Density-matrix bounds for thiazyl fluoride (FSN) as N–S–F bends, (6e, 6o)

The model geometry is Cs, with these bond lengths in Å: N–S 1.45; S–F 1.67. Angle: F–S–N 116°. From there the angle N–S–F is set to θ = 90°, 105°, 120°, 135°, 150°, 165° and 180°. At each point H is the Coulomb Hamiltonian of 6 electrons in the 6 natural orbitals of a ¹A′ CASSCF/cc-pVDZ solution, with 13 inner orbitals (11 a′, 2 a″) kept full. This finite model is defined by its integrals in double precision, and its lower bounds say nothing about the continuum.

Orbitals at 120° (Cs labels; main atomic weights):
1 (a′): σ(N–S); N 2p 57%, S 3p 37%
2 (a′): in-plane π(N–S); N 2p 70%, S 3p 16%
3 (a″): π(N–S); S 3p 54%, N 2p 42%
4 (a″): π*(N–S); N 2p 56%, S 3p 40%
5 (a′): in-plane π*(N–S); S 3p 44%, N 2p 28%, non-valence 12%
6 (a′): σ*(N–S); S 3p 41%, N 2p 26%

E(θ) is H's lowest singlet eigenvalue, in millihartree (mEh) from −551.311 hartree. The correlation energy will mean its depth below the restricted Hartree–Fock solution of H that is reached from Φ, the closed-shell determinant of these orbitals with most weight in that state. How do the lower bounds hold up along this path, and do MP2 or coupled cluster fall below them?

Energy bounds are rounded outwards (lower ones down, upper ones up), and MP2, CCSD and CCSD(T) energies towards E. The bounds' gaps, and the percentages that follow, come from the printed numbers.

⟨H⟩ is linear in the one- and two-electron density matrices (the moments), so its minimum under conditions that every state obeys is a lower bound, here certified in interval arithmetic. The minimizing moments are called the optimum. With annihilators a, occupations n = a†a and their total N, ⟨B†B⟩ ≥ 0 for any linear combination B of monomials aa (D), a†a† (Q) or a†a (G). For aaa (T1) or a†aa (T2), the three-electron terms cancel in ⟨B†B + BB†⟩ ≥ 0. The moments are spin-invariant, and obey the sum rules ⟨X(N − 6)⟩ = ⟨XS_z⟩ = 0 for X = 1 or a†a.

Full CI gives the trial state Ψ (¹A′), which is numerically exact, so the gaps below are the lower bounds' own slack.
θ | natural occupations | weight of Φ | correlation energy | E ≤
90° | 1.97 1.94 1.92 0.08 0.06 0.03 | 0.92 | 115 | −86.852
105° | 1.97 1.95 1.93 0.08 0.05 0.03 | 0.93 | 114 | −116.017
120° | 1.97 1.94 1.93 0.08 0.05 0.03 | 0.93 | 117 | −120.382
135° | 1.97 1.94 1.92 0.08 0.06 0.03 | 0.92 | 122 | −108.245
150° | 1.98 1.92 1.92 0.08 0.07 0.02 | 0.91 | 128 | −85.648
165° | 1.97 1.92 1.92 0.08 0.08 0.02 | 0.91 | 132 | −60.058
180° | 1.97 1.92 1.92 0.08 0.08 0.02 | 0.91 | 132 | −46.371

Lower bounds, with each gap as a share of the correlation energy:
θ | DQ | DQG | DQG+T1 | DQG+T1+T2
90° | −721 (551%) | −92.25 (4.7%) | −90.40 (3.1%) | −87.593 (0.64%)
105° | −740 (547%) | −121.02 (4.4%) | −119.36 (2.9%) | −116.688 (0.59%)
120° | −745 (534%) | −125.29 (4.2%) | −123.77 (2.9%) | −121.075 (0.59%)
135° | −736 (515%) | −113.37 (4.2%) | −111.83 (2.9%) | −109.027 (0.64%)
150° | −718 (494%) | −91.19 (4.3%) | −89.49 (3.0%) | −86.542 (0.70%)
165° | −700 (485%) | −65.83 (4.4%) | −64.06 (3.0%) | −61.053 (0.75%)
180° | −696 (492%) | −51.68 (4.0%) | −50.38 (3.0%) | −47.478 (0.84%)
mean seconds | 0.08 | 0.1 | 0.3 | 0.9

Next is the DQG optimum, uncertified. An eigenvalue is the least value of a condition's mean square over B with coefficients of norm 1 (– if above −10⁻⁵).
θ | DQG gap | largest difference from Ψ's occupations | T1 eigenvalue | T2 eigenvalue | gap closed by T1
90° | 5.398 | 0.013 | −0.0081 | −0.010 | 34%
105° | 5.003 | 0.012 | −0.0073 | −0.0095 | 33%
120° | 4.908 | 0.011 | −0.0062 | −0.0084 | 31%
135° | 5.125 | 0.0094 | −0.0061 | −0.0086 | 30%
150° | 5.542 | 0.010 | −0.0063 | −0.0097 | 31%
165° | 5.772 | 0.011 | −0.0066 | −0.0098 | 31%
180° | 5.309 | 0.0092 | −0.0053 | −0.0076 | 24%

At 120°, Ψ has the leading weights |222000⟩ 0.925, |220200⟩ 0.020, |211110⟩ 0.018 (digits are occupations of that point's natural orbitals, in order). The DQG optimum violates T1, for example on orbitals 2 [in-plane π(N–S)], 3 [π(N–S)], 4 [π*(N–S)] and 5 [in-plane π*(N–S)]. Take B₁ = a₄↓a₄↑a₂↑ and B₂ = a₅↑a₄↑a₃↓ (braces are anticommutators).
rounded mean of | Ψ | DQG
{B₁†, B₁} = n₂↑n₄↑n₄↓ + (1−n₂↑)(1−n₄↑)(1−n₄↓) = 1 − n₂↑ − n₄↑ − n₄↓ + n₂↑n₄↑ + n₂↑n₄↓ + n₄↑n₄↓ | 0.0370 | 0.0432
{B₂†, B₂} = n₃↓n₄↑n₅↑ + (1−n₃↓)(1−n₄↑)(1−n₅↑) | 0.0088 | 0.0039
{B₁†, B₂} = [n₄↑ + (1−n₄↑)]a†₂↑a†₄↓a₅↑a₃↓ = a†₂↑a†₄↓a₅↑a₃↓ | 0.0152 | 0.0162
In the last column the cross term's size exceeds the Cauchy–Schwarz limit √(0.0432×0.0039) = 0.0130. For B = B₁ − 2B₂, ⟨B†B + BB†⟩ = 0.0432 + 4×0.0039 − 4×0.0162 = −0.0060, against 0.0114 in Ψ. Alone, this 2×2 block gives E ≥ −125.20, closing 1.8% of the gap.

That optimum also violates T2, for example on orbitals 2 [in-plane π(N–S)], 3 [π(N–S)], 4 [π*(N–S)] and 5 [in-plane π*(N–S)]. Take B₁ = a†₅↓a₄↓a₄↑ and B₂ = a†₂↓a₄↓a₃↑.
rounded mean of | Ψ | DQG
{B₁†, B₁} = n₄↑n₄↓(1−n₅↓) + (1−n₄↑)(1−n₄↓)n₅↓ = n₅↓ + n₄↑n₄↓ − n₄↑n₅↓ − n₄↓n₅↓ | 0.0383 | 0.0440
{B₂†, B₂} = (1−n₂↓)n₃↑n₄↓ + n₂↓(1−n₃↑)(1−n₄↓) | 0.0103 | 0.0042
{B₁†, B₂} = [n₄↓ + (1−n₄↓)]a†₂↓a†₄↑a₅↓a₃↑ = a†₂↓a†₄↑a₅↓a₃↑ | 0.0152 | 0.0162
In the last column the cross term's size exceeds the Cauchy–Schwarz limit √(0.0440×0.0042) = 0.0136. For B = B₁ − 3B₂, ⟨B†B + BB†⟩ = 0.0440 + 9×0.0042 − 6×0.0162 = −0.0154, against 0.0398 in Ψ. Alone, this 2×2 block gives E ≥ −125.26, closing 0.6% of the gap.

At 165°, where the DQG gap is largest in mEh, Ψ has the leading weights |222000⟩ 0.909, |220200⟩ 0.023, |211110⟩ 0.022. The DQG optimum violates T1, for example on orbitals 1 [σ(N–S)], 2 [π(N–S)], 5 [π*(N–S)] and 6 [σ*(N–S)]. Take B₁ = a₆↑a₅↑a₁↓ and B₂ = a₅↓a₅↑a₂↑.
rounded mean of | Ψ | DQG
{B₁†, B₁} = n₁↓n₅↑n₆↑ + (1−n₁↓)(1−n₅↑)(1−n₆↑) = 1 − n₁↓ − n₅↑ − n₆↑ + n₁↓n₅↑ + n₁↓n₆↑ + n₅↑n₆↑ | 0.0065 | 0.0062
{B₂†, B₂} = n₂↑n₅↑n₅↓ + (1−n₂↑)(1−n₅↑)(1−n₅↓) | 0.0022 | 0.0001
{B₁†, B₂} = [n₅↑ + (1−n₅↑)]a†₁↓a†₆↑a₅↓a₂↑ = a†₁↓a†₆↑a₅↓a₂↑ | −0.0012 | −0.0030
In the last column the cross term's size exceeds the Cauchy–Schwarz limit √(0.0062×0.0001) = 0.0008. For B = B₁ + 2B₂, ⟨B†B + BB†⟩ = 0.0062 + 4×0.0001 − 4×0.0030 = −0.0054, against 0.0105 in Ψ. Alone, this 2×2 block gives E ≥ −65.81, closing 0.3% of the gap.

That optimum also violates T2, for example on orbitals 1 [σ(N–S)], 2 [π(N–S)], 5 [π*(N–S)] and 6 [σ*(N–S)]. Take B₁ = a†₁↓a₂↑a₁↑ and B₂ = a†₅↓a₆↑a₁↑.
rounded mean of | Ψ | DQG
{B₁†, B₁} = n₁↑(1−n₁↓)n₂↑ + (1−n₁↑)n₁↓(1−n₂↑) = n₁↓ − n₁↑n₁↓ + n₁↑n₂↑ − n₁↓n₂↑ | 0.0064 | 0.0061
{B₂†, B₂} = n₁↑(1−n₅↓)n₆↑ + (1−n₁↑)n₅↓(1−n₆↑) | 0.0012 | 0.0000
{B₁†, B₂} = [n₁↑ + (1−n₁↑)]a†₂↑a†₅↓a₆↑a₁↓ = a†₂↑a†₅↓a₆↑a₁↓ | −0.0012 | −0.0030
In the last column B₂ has a mean square of about zero, which by Cauchy–Schwarz leaves no room for such a cross term. For B = B₁ + 2B₂, ⟨B†B + BB†⟩ = 0.0061 + 4×0.0000 − 4×0.0030 = −0.0059, against 0.0064 in Ψ. Alone, this 2×2 block gives E ≥ −65.81, closing 0.3% of the gap.

At 180°, Ψ has the leading weights |222000⟩ 0.911, |211110⟩ 0.023, |202200⟩ 0.021. The DQG optimum violates T2, for example on orbitals 1 [mixed], 2, 3 [π(N–S)], 4, 5 [π*(N–S)] and 6 [σ*(N–S)]. Take B₁ = a†₄↓a₅↓a₅↑, B₂ = a†₂↓a₆↓a₁↑ and B₃ = a†₂↓a₅↓a₃↑, with {B₁†, B₂} = 0.
rounded mean of | Ψ | DQG
{B₁†, B₁} = (1−n₄↓)n₅↑n₅↓ + n₄↓(1−n₅↑)(1−n₅↓) = n₄↓ − n₄↓n₅↑ − n₄↓n₅↓ + n₅↑n₅↓ | 0.0485 | 0.0541
{B₂†, B₂} = n₁↑(1−n₂↓)n₆↓ + (1−n₁↑)n₂↓(1−n₆↓) | 0.0082 | 0.0080
{B₃†, B₃} = (1−n₂↓)n₃↑n₅↓ + n₂↓(1−n₃↑)(1−n₅↓) | 0.0099 | 0.0066
{B₁†, B₃} = [n₅↓ + (1−n₅↓)]a†₂↓a†₅↑a₄↓a₃↑ = a†₂↓a†₅↑a₄↓a₃↑ | −0.0184 | −0.0196
{B₂†, B₃} = [(1−n₂↓) + n₂↓]a†₁↑a†₆↓a₅↓a₃↑ = a†₁↑a†₆↓a₅↓a₃↑ | −0.0020 | −0.0044
For B = B₁ + B₂ + 3B₃, the last column gives ⟨B†B + BB†⟩ = 0.0541 + 0.0080 + 9×0.0066 − 6×0.0196 − 6×0.0044 = −0.0225, against 0.0234 in Ψ. Alone, this 3×3 block, the better of two tried, gives E ≥ −51.54, closing 2.6% of the gap.

MP2, CCSD (iterated from the CISD amplitudes) and CCSD(T) are floating-point values for the same H, on the restricted Hartree–Fock solution that Φ relaxes to. A value below a lower bound is marked with the first rung that shows it. Unmarked values lie above E.
θ | HOMO–LUMO gap (hartree) | MP2 | CCSD | CCSD(T)
90° | 0.60 | −75.9 | −84.3 | −85.62
105° | 0.62 | −107.7 | −113.7 | −114.80
120° | 0.63 | −113.9 | −118.2 | −119.07
135° | 0.64 | −103.7 | −106.0 | −106.73
150° | 0.64 | −83.70 | −83.3 | −83.83
165° | 0.64 | −61.43 < DQG+T1+T2 | −57.5 | −58.0
180° | 0.64 | −50.1 < DQG+T1+T2 | −43.7 | −44.1
MP2 is below this H's exact energy at 165° and 180°, at 180° by at least −47.478 − (−50.1) = 2.622 mEh (2.0% of the correlation energy).

One point's lower bound and another's upper bound enclose E(180°) − E(120°), which the trial energies put at 74.011.
conditions | at least | at most | width over that
DQG | −51.68 − (−120.382) = 68.702 | −46.371 − (−125.29) = 78.919 | 14%
DQG+T1 | −50.38 − (−120.382) = 70.002 | −46.371 − (−123.77) = 77.399 | 10%
DQG+T1+T2 | −47.478 − (−120.382) = 72.904 | −46.371 − (−121.075) = 74.704 | 2.4%
DQG+T1 proves that 120° is the lowest of these points in this orbital space, whereas DQG cannot rule out 105°.